Classical spins with Kitaev terms on the simple cubic lattice, with J₁, J₂ and K₂

The infinite simple cubic lattice consists of the integer points (x, y, z), with metric R² = x² + y² + z². Each site has a classical unit vector S in three dimensions, and each pair of class 1 has the energy J₁ S·S′ and each pair of class 2 has the energy J₂ S·S′ + K₂ S_γS′_γ. For the separation (x, y, z) from S to S′, n is the shortest integer vector along it, and γ is the axis on which n vanishes.

class | R² | example | pairs per site
1 | 1 | (0,0,0) to (1,0,0) | 3
2 | 2 | (0,0,0) to (1,1,0) | 6

Bound the ground-state energy per site, E₀, for (J₁, J₂, K₂) = (4, 2, −3), (4, −1, −1), (−4, −2, 3) and (−4, 3, 1).

Lower bounds given as decimals are rounded down. Gaps come from the printed bounds.

The Luttinger–Tisza method relaxes |S| = 1 on every site to ⟨|S|²⟩ = 1 on average. The energy is then a quadratic form in Fourier modes, so E₀ ≥ min λ(k), where λ is the lowest eigenvalue of Λ = ½ Σ M e^(ik·r), summed over the separations r, with M the matrix of a bond S·MS′. Here k·r = ux + vy + wz. The nonzero upper entries are
Λ(x,x) = J₁(cos u + cos v + cos w) + 2J₂(cos u cos v + cos u cos w + cos v cos w) + 2K₂ cos v cos w
Λ(y,y) = J₁(cos u + cos v + cos w) + 2J₂(cos u cos v + cos u cos w + cos v cos w) + 2K₂ cos u cos w
Λ(z,z) = J₁(cos u + cos v + cos w) + 2J₂(cos u cos v + cos u cos w + cos v cos w) + 2K₂ cos u cos v

Symmetric points of the zone, with some exact eigenvalues, are:
k₁ = (0°, 0°, 0°): 3J₁ + 6J₂ + 2K₂ (×3)
k₂ = (180°, 0°, 0°): J₁ − 2J₂ − 2K₂ (×2), J₁ − 2J₂ + 2K₂
k₃ = (180°, 180°, 0°): −J₁ − 2J₂ − 2K₂ (×2), 2K₂ − J₁ − 2J₂
k₄ = (180°, 180°, 180°): 6J₂ + 2K₂ − 3J₁ (×3)

For (4, 2, −3), the largest singular value of M is 4 in class 1 and 2 in class 2, so term by term E₀ ≥ −3·4 − 6·2 = −24.
In floating point, λ = 18, −6, −14, −6 at the symmetric points. The least found is −14, at k₃. A grid of N steps along each reciprocal period misses at most B(2π/N)²/8, where B sums bounds on Λ's second derivatives in those phases. With B = 36, the grids N = 8, 64, 8192 (refined only where needed, in interval arithmetic) each have the least λ = −14, and so prove E₀ ≥ −16.8, −14.044, −14.0001, in 0.2 s.
Collinear spins with periods (1,0,0), (0,1,1), (0,1,−1), pointing along [−1,0,0] at (0,0,0); [1,0,0] at (0,1,0), have energies per site, coupling by coupling, of (−4, −4, −6) and E = −14. So −14.0001 ≤ E₀ ≤ −14. Relative to the size of the upper bound, the gaps were 71% (terms) and 0.00071% (Luttinger–Tisza, all from the grid and rounding).

For (4, −1, −1), the largest singular value of M is 4 in class 1 and 2 in class 2, so term by term E₀ ≥ −3·4 − 6·2 = −24.
Here λ = 4, 4, −4, −20 at the symmetric points. The least found is −20, at k₄. With B = 30, the grids N = 8, 64, 8192 each have the least λ = −20, and so prove E₀ ≥ −22.4, −20.037, −20.0001.
Collinear spins with periods (1,1,0), (1,0,1), (0,1,1), pointing along [−1,0,0] at (0,0,0); [1,0,0] at (1,0,0), have energies (−12, −6, −2) and E = −20. So −20.0001 ≤ E₀ ≤ −20. The gaps were 20% (terms) and 0.00050% (Luttinger–Tisza, all from the grid and rounding).

For (−4, −2, 3), the largest singular value of M is 4 in class 1 and 2 in class 2, so term by term E₀ ≥ −3·4 − 6·2 = −24.
Here λ = −18, −6, 2, 6 at the symmetric points. The least found is −18, at k₁. With B = 36, the grids N = 8, 64, 8192 each have the least λ = −18, and so prove E₀ ≥ −20.8, −18.044, −18.0001.
Parallel spins along (1,0,0) have energies (−12, −12, 6) and E = −18. So −18.0001 ≤ E₀ ≤ −18. The gaps were 33% (terms) and 0.00056% (Luttinger–Tisza, all from the grid and rounding).

For (−4, 3, 1), the largest singular value of M is 4 in class 1 and 4 in class 2, so term by term E₀ ≥ −3·4 − 6·4 = −36.
Here λ = 8, −12, −4, 32 at the symmetric points. The least found is −12, at k₂. With B = 54, the grids N = 8, 64, 8192 each have the least λ = −12, and so prove E₀ ≥ −16.2, −12.066, −12.0001, in 0.3 s.
Collinear spins with periods (1,0,0), (0,1,0), (0,0,2), pointing along [0,1,0] at (0,0,0); [0,−1,0] at (0,0,1), have energies (−4, −6, −2) and E = −12. So −12.0001 ≤ E₀ ≤ −12. The gaps were 200% (terms) and 0.00083% (Luttinger–Tisza, all from the grid and rounding).